Two strictly correlated electrons in a dot of 16 squares

In the continuous plane, the density ρ is constant on unit squares, listed with their lowest corners: A (2,0) 0.1, B (3,0) 0.1, C (4,0) 0.1, D (1,1) 0.1, E (2,1) 0.1, F (3,1) 0.5, G (4,1) 0.1, H (5,1) 0.1, J (0,2) 0.1, K (1,2) 0.1, L (2,2) 0.1, M (3,2) 0.1, P (4,2) 0.1, Q (2,3) 0.1, R (3,3) 0.1, Y (4,3) 0.1. Pairs at distance d repel with w = 1/d. V is the least mean repulsion of any plan, a joint distribution of the 2 positions with density ρ.

Bounds on V are rounded outwards (lower ones down, upper ones up). Gaps come from the printed numbers.

With ∫rρ = (6.5, 3.8) and ∫r²ρ ≈ 33.13, the mean d² of a pair is at most about 2(33.13 − 56.69/2) = 9.57, which would need a fixed centre of mass. As w is falling and convex in d², V ≥ 0.323.

A plan on cell centres becomes a continuous one, with the same distances, when all particles slide together across their cells. This one gives V ≤ 0.404:
probability | cells | d² | repulsion, rounded
0.1 | AP | 8 | 0.354
0.1 | BM | 4 | 0.500
0.1 | CL | 8 | 0.354
0.1 | DG | 9 | 0.333
0.1 | EH | 9 | 0.333
0.1 | FJ | 10 | 0.316
0.1 | FK | 5 | 0.447
0.1 | FQ | 5 | 0.447
0.1 | FR | 4 | 0.500
0.1 | FY | 5 | 0.447

For a lower bound, take any plan and round each coordinate up or down at random, independently and without bias, to a mesh of spacing h. That adds a variance of h²/6 on average, so if w″ ≤ κ the repulsion rises by at most κh²/6 for each pair and axis, or κh²/3 in all. Lowering 1/d to (3c² − d²)/(2c³) for d < c makes κ = 2/c³. Whatever the plan, each cell's weight goes equally to its corners, giving node occupations m. So for any potential u on the nodes, the rounded plan costs at least the mesh bound, Σmu + min(repulsion − Σu), minimized over all their configurations. For h = 1 and c = 2.7, with an optimal u rounded:
y = 0, x = 2, 3, 4, 5: m = 0.025, 0.05, 0.05, 0.025; u = 0.103, 0.142, 0.124, 0.086
y = 1, x = 1, 2, 3, 4, 5, 6: m = 0.025, 0.075, 0.2, 0.2, 0.075, 0.025; u = 0.074, 0.178, 0.254, 0.237, 0.141, 0.048
y = 2, x = 0, 1, 2, 3, 4, 5, 6: m = 0.025, 0.075, 0.1, 0.2, 0.2, 0.075, 0.025; u = 0.007, 0.091, 0.195, 0.288, 0.262, 0.158, 0.065
y = 3, x = 0, 1, 2, 3, 4, 5: m = 0.025, 0.05, 0.075, 0.1, 0.1, 0.05; u = 0, 0.06, 0.136, 0.211, 0.194, 0.119
y = 4, x = 2, 3, 4, 5: m = 0.025, 0.05, 0.05, 0.025; u = 0.06, 0.099, 0.082, 0.043
Rounded down, Σmu is 0.3644 and the minimum is −0.0205, with particles at (5, 0) and (3, 2).

Finer meshes, with upper bounds from sliding plans across cells of side h (the best of which stands for V in gap/V), give
h | nodes | c | mesh bound | κh²/3, rounded up | V ≥ | V ≤ | gap/V | time
1 | 27 | 2.7 | 0.343 | 0.034 | 0.309 | 0.404 | 26% | 0.01 s
1/2 | 85 | 2.6 | 0.3571 | 0.0095 | 0.3476 | 0.3764 | 7.8% | 0.02 s
1/3 | 175 | 2.6 | 0.3589 | 0.0043 | 0.3546 | 0.3718 | 4.7% | 0.07 s
1/4 | 297 | 2.6 | 0.3596 | 0.0024 | 0.3572 | 0.3708 | 3.7% | 0.1 s
1/6 | 637 | 2.5 | 0.3628 | 0.0012 | 0.3616 | 0.3696 | 2.2% | 0.7 s
1/8 | 1105 | 2.5 | 0.3630 | 0.0007 | 0.3623 | 0.3693 | 1.9% | 2 s

Averages over the finest plan (uncertified):
one electron in | its partner's position | distance
A, around (2.5, 0.5) | (4.0, 2.6) | 2.7
B, around (3.5, 0.5) | (3.3, 3.1) | 2.7
C, around (4.5, 0.5) | (2.8, 2.4) | 2.6
D, around (1.5, 1.5) | (4.1, 1.9) | 2.7
E, around (2.5, 1.5) | (5.0, 2.1) | 2.7
F, around (3.5, 1.5) | (2.7, 2.7) | 2.8
G, around (4.5, 1.5) | (1.9, 2.0) | 2.7
H, around (5.5, 1.5) | (2.9, 1.8) | 2.6
J, around (0.5, 2.5) | (3.5, 1.7) | 3.2
K, around (1.5, 2.5) | (4.0, 1.4) | 2.7
L, around (2.5, 2.5) | (4.5, 0.8) | 2.7
M, around (3.5, 2.5) | (3.2, 0.2) | 2.6
P, around (4.5, 2.5) | (2.3, 1.0) | 2.7
Q, around (2.5, 3.5) | (3.7, 1.1) | 2.7
R, around (3.5, 3.5) | (3.3, 0.9) | 2.6
Y, around (4.5, 3.5) | (3.1, 1.3) | 2.7